Band minimum with Rashba spin–orbit coupling, in a rectangular lattice with plane group p2mm

A spin-½ particle in the infinite plane has H = p² + 0.5 p₁σy − 0.5 p₂σx + V, where p₁ and p₂ are the components of −i∇ along ∇x and across it (on the side of ∇y), and

V = 0.3 C₁ + 0.4 C₂
C₁ = cos y
C₂ = cos x cos y

The coordinates are the phases bᵢ·r of the cell's reciprocal basis, so ∇² = ∂x² + 1.5∂y², with energies in units of ħ²b₁²/2m. Reciprocal vectors G = (h, j) have integer entries, and |G|² = h² + 1.5j². Bound its least energy E₁ over all Bloch vectors.

Bounds are rounded outwards (lower ones down, upper ones up), and squared distances are rounded up. Percentages come from the printed numbers.

Term by term, V ≥ v = −(0.3×1 + 0.4×1) = −0.7. First bound E₀, the least energy of p² + V, whose eigenfunction is positive and so fully symmetric.

function | t = p² | mean square
f₁ = 1 | 0 | 1
f₂ = cos x | 1 | 1/2
f₃ = cos y | 1.5 | 1/2
f₄ = cos x cos y | 2.5 | 1/4
f₅ = cos 2y | 6 | 1/2
f₆ = cos x cos 2y | 7 | 1/4

C₁f₁ = f₃
C₂f₁ = f₄
Vf₁ = 0.3 f₃ + 0.4 f₄
C₁f₃ = (1/2) f₁ + (1/2) f₅
C₂f₃ = (1/2) f₂ + (1/2) f₆
Vf₃ = 0.15 f₁ + 0.2 f₂ + 0.15 f₅ + 0.2 f₆

Orthogonal to f₁ and f₃, p² + V ≥ t + v ≥ 1 − 0.7 = 0.3. So E = −0.054 is a lower bound if the Schur complement of p² + V − E on f₁ and f₃ is nonnegative. Each other function lowers that by at most the product of its couplings over t + v − E, which leaves [[a, b], [b, c]], with
a = 0.054 − 0.04/1.854 ≥ 0.0324
c = 0.777 − 0.02/0.354 − 0.01125/5.354 − 0.01/6.354 ≥ 0.7168
b = 0.15
As a > 0 and ac ≥ b², E₀ ≥ −0.054. From above, f₁ + u f₃ has energy (0.3 u + 0.75 u²)/(1 + 0.5 u²), and u = −0.2 gives E₀ ≤ −0.029. More functions give −0.04712 ≤ E₀ ≤ −0.04711.

Without V the least energy is min [p² − 0.5 |p|] = −0.0625, so E₁ ≥ −0.7625. Multiplying the minimizing spinor plane wave by that eigenfunction gives E₁ ≤ E₀ − 0.0625 ≤ −0.1096. Completing squares, H = (p₁ + 0.25σy)² + (p₂ − 0.25σx)² − 0.125 + V. A gauge field, even a matrix one, can't bring the kinetic energy below that of the spinor's modulus, so this diamagnetic inequality gives E₁ ≥ E₀ − 0.125 ≥ −0.1722. Or give a share s of p² to the spin terms and the rest to V, and add the two parts' least energies. These rows include the best of s = 0.1, 0.2, …, 0.9:

s | spin part ≥ | lattice part ≥ | E₁ ≥
0.3 | −0.2084 | −0.0687 | −0.2771
0.5 | −0.1250 | −0.0989 | −0.2239
0.7 | −0.0893 | −0.1694 | −0.2587

V's symmetries, with the spin turned to match, and time reversal leave 1/4 of the zone, a quadrilateral with corners Γ = (0, 0), X = (1/2, 0), Y = (0, 1/2) and S = (1/2, 1/2). Keep 82 spinor waves, and use H ≥ p² − 0.5 |p| − 0.7 on the rest, with |p| ≥ |G| − max |k|, in a Schur complement at energy 0.7, to get a lower matrix. Cut the domain into cells, and let μ be the lower matrix's least eigenvalue at k, which is at most the lowest band there. For any point c, μ − |k − c|² is concave in k, so its least value at the corners bounds the whole cell. With rounded entries, eight triangles give E₁ ≥ −0.1307:

corners | μ there | c | squared distance to c | least difference
Γ, Y, (1/4, 1/4) | −0.0559, 0.0008, −0.0957 | (0.07, 0.21) | 0.0711, 0.1311, 0.0348 | −0.1305
Γ, (1/4, 0), (1/8, 1/8) | −0.0559, −0.1157, −0.1108 | (0.2, 0.05) | 0.0438, 0.0063, 0.0141 | −0.1249
(1/8, 1/8), (1/4, 0), (1/4, 1/8) | −0.1108, −0.1157, −0.1133 | (0.2, 0.06) | 0.0120, 0.0079, 0.0089 | −0.1236
(1/8, 1/8), (1/4, 1/8), (1/4, 1/4) | −0.1108, −0.1133, −0.0957 | (0.2, 0.14) | 0.0060, 0.0029, 0.0207 | −0.1168
(1/4, 0), (3/8, 1/8), (1/4, 1/4) | −0.1157, −0.0926, −0.0957 | (0.25, 0.1) | 0.0150, 0.0166, 0.0338 | −0.1307
(1/4, 0), X, (3/8, 1/8) | −0.1157, −0.0549, −0.0926 | (0.28, 0.03) | 0.0023, 0.0498, 0.0226 | −0.1180
(1/4, 1/4), Y, S | −0.0957, 0.0008, 0.0810 | (0.2, 0.3) | 0.0063, 0.1000, 0.1500 | −0.1020
(1/4, 1/4), X, S | −0.0957, −0.0549, 0.0810 | (0.34, 0.16) | 0.0203, 0.0640, 0.1990 | −0.1189

Ritz's value at about (0.249, 0), found by the bisection below, gives E₁ ≤ −0.115633. The slack is the distance to the best upper bound, as a share of E₀ − E₁ ≈ 0.0685. Now bisect the worst cell repeatedly, each half keeping its parent's bound if that is better. Here the corner values and distances aren't rounded.

method | E₁ ≥ | slack | time
diamagnetic | −0.1722 | 83% | –
sharing, s = 0.5 | −0.2239 | 158% | –
two triangles | −0.1560 | 59% | 16 ms
eight triangles | −0.1302 | 21% | 92 ms
30 triangles | −0.1170 | 2.0% | 0.4 s
120 triangles | −0.115634 | 0.0015% | 1.5 s

So −0.115634 ≤ E₁ ≤ −0.115633. At Γ the band is at least −0.0559, so the minimum isn't there. The spin terms gain between 1.09 and 1.10 times what they do without V. At other couplings:

spin–orbit terms times | E₀ − E₁ | without V | a near-best k
0.5 | [0.0171, 0.0172] | 0.0156 | (0.12, 0)
1 | [0.0685, 0.0686] | 0.0625 | (0.25, 0)
1.5 | [0.1544, 0.1546] | 0.1406 | (0.36, 0.09)